Certified correlations of the spin-(1, ½, 2) Heisenberg trimerized chain with biquadratic exchange

Each cell n ∈ ℤ has spins aₙ, bₙ and cₙ of lengths 1, ½ and 2 (ħ = 1), and

H = Σₙ [aₙ·bₙ + bₙ·cₙ + 1.5 cₙ·aₙ₊₁ − 0.75 (cₙ·aₙ₊₁)²].

Bound the mean of O = (cₙ·aₙ₊₁)², averaged over n, in every ground state, and then other correlations.

Bounds, including those on probabilities, are rounded outwards (lower ones down, upper ones up). Widths and probabilities come from the printed bounds.

The spectrum of O runs from 1 to 9. A matrix-product state of bond dimension χ = 48 has energy at most U = −12.9238 per cell. A ground state of H is a trial state for H + tΣₙO, so if that operator's energy is at least L(t), then t⟨O⟩ ≥ L(t) − U.

For t = 0.5, that operator is the sum of the translates of

K = a₂·b₂ + b₁·c₁ + 1.5 c₁·a₂ − 0.25 (c₁·a₂)².

For total spin 1, with b₁ + c₁ and b₁ + c₁ + a₂ of lengths (3/2, ½), (3/2, 3/2) or (5/2, 3/2), the matrix is [[−101/12, √5/3, 0], [√5/3, −49/12, 3/2], [0, 3/2, −19/4]]. The lowest sectors of K begin at −7.75 for total spin 0, −8.560 for 1 and −6.454 for 2. So ⟨O⟩ ≥ (−8.560 + 12.9238)/0.5 ≥ 8.727.

Averaged over translations, any state's density matrix on the consecutive sites c₁, a₂, b₂, c₂, a₃, b₃, c₃ (written c₁…c₃) has equal marginals on its first and last four spins. Minimizing the energy over all such matrices, at round values of t picked with hindsight from the optimization below, gives:

t | L(t) | ⟨O⟩
−10 | −102.907 | ≤ 8.999
−5 | −57.912 | ≤ 8.998
−2 | −30.922 | ≤ 9.000
0.2 | −11.1602 | ≥ 8.818
0.5 | −8.481 | ≥ 8.885
1 | −4.093 | ≥ 8.830

With t optimized for each side, and shown rounded, the interval closes as follows. Each row rests on separate certificates, which are not printed. At infinite t, H drops out, which leaves a bound on O alone, such as an end of its spectrum. Widths are fractions of the operator's spectral range.

best cluster tried of each length, by L(0) | L(0) | best t (lower, upper) | ⟨O⟩ | width | time
b₁…b₂ | −13.006 | 0.564, −∞ | 8.735 to 9 (valid, but perhaps not optimal) | 3.3% | 0.7 s
c₁…a₃ | −12.992 | 0.73, −∞ | 8.822 to 9 | 2.2% | 0.2 s
a₁…c₂ | −12.992 | 0.73, −∞ | 8.822 to 9 | 2.2% | 0.3 s
c₁…c₃ | −12.952 | 0.582, −3.8 | 8.888 to 8.998 | 1.4% | 3 s

Without any U, c₁…c₃ allows 1 to 9; with U = −8.99999 (χ = 1), 5.286 to 9; with U = −11.806 (χ = 2), 7.749 to 9; with U = −12.9 (χ = 4), 8.850 to 9; with U = −12.9193 (χ = 8), 8.880 to 8.999.

The same method bounds other means. The last two columns, from the density matrix that gives L(0) and from the trial state, are uncertified.

operator | spectral range | proved on c₁…c₃ | width | at L(0) | trial state
aₙ·bₙ | 1.5 | −0.361 to −0.184 | 12% | −0.273 | −0.248
bₙ·cₙ | 2.5 | −1.498 to −1.401 | 3.9% | −1.470 | −1.466
cₙ·aₙ₊₁ | 5 | −3 to −2.971 | 0.58% | −2.991 | −2.991
(cₙ·aₙ₊₁)² | 8 | 8.888 to 8.998 | 1.4% | 8.963 | 8.964
aₙ·cₙ | 5 | 0.798 to 1.207 | 8.2% | 1.027 | 0.863
bₙ·aₙ₊₁ | 1.5 | 0.473 to 0.5 | 1.8% | 0.493 | 0.491
cₙ·bₙ₊₁ | 2.5 | 0.461 to 0.752 | 12% | 0.619 | 0.550
aₙ·aₙ₊₁ | 3 | −0.480 to −0.240 | 8.0% | −0.362 | −0.300
bₙ·bₙ₊₁ | 1 | −0.231 to −0.060 | 17% | −0.145 | −0.124

These averages over n have consequences. The spins aₙ and bₙ add up to ½ with mean probability 45.6 to 57.4%. The spins bₙ and cₙ are entangled for at least some n, as −1.401 < −1, the limit for separable states. The spins cₙ and aₙ₊₁ are entangled for at least some n, as −2.971 < −2.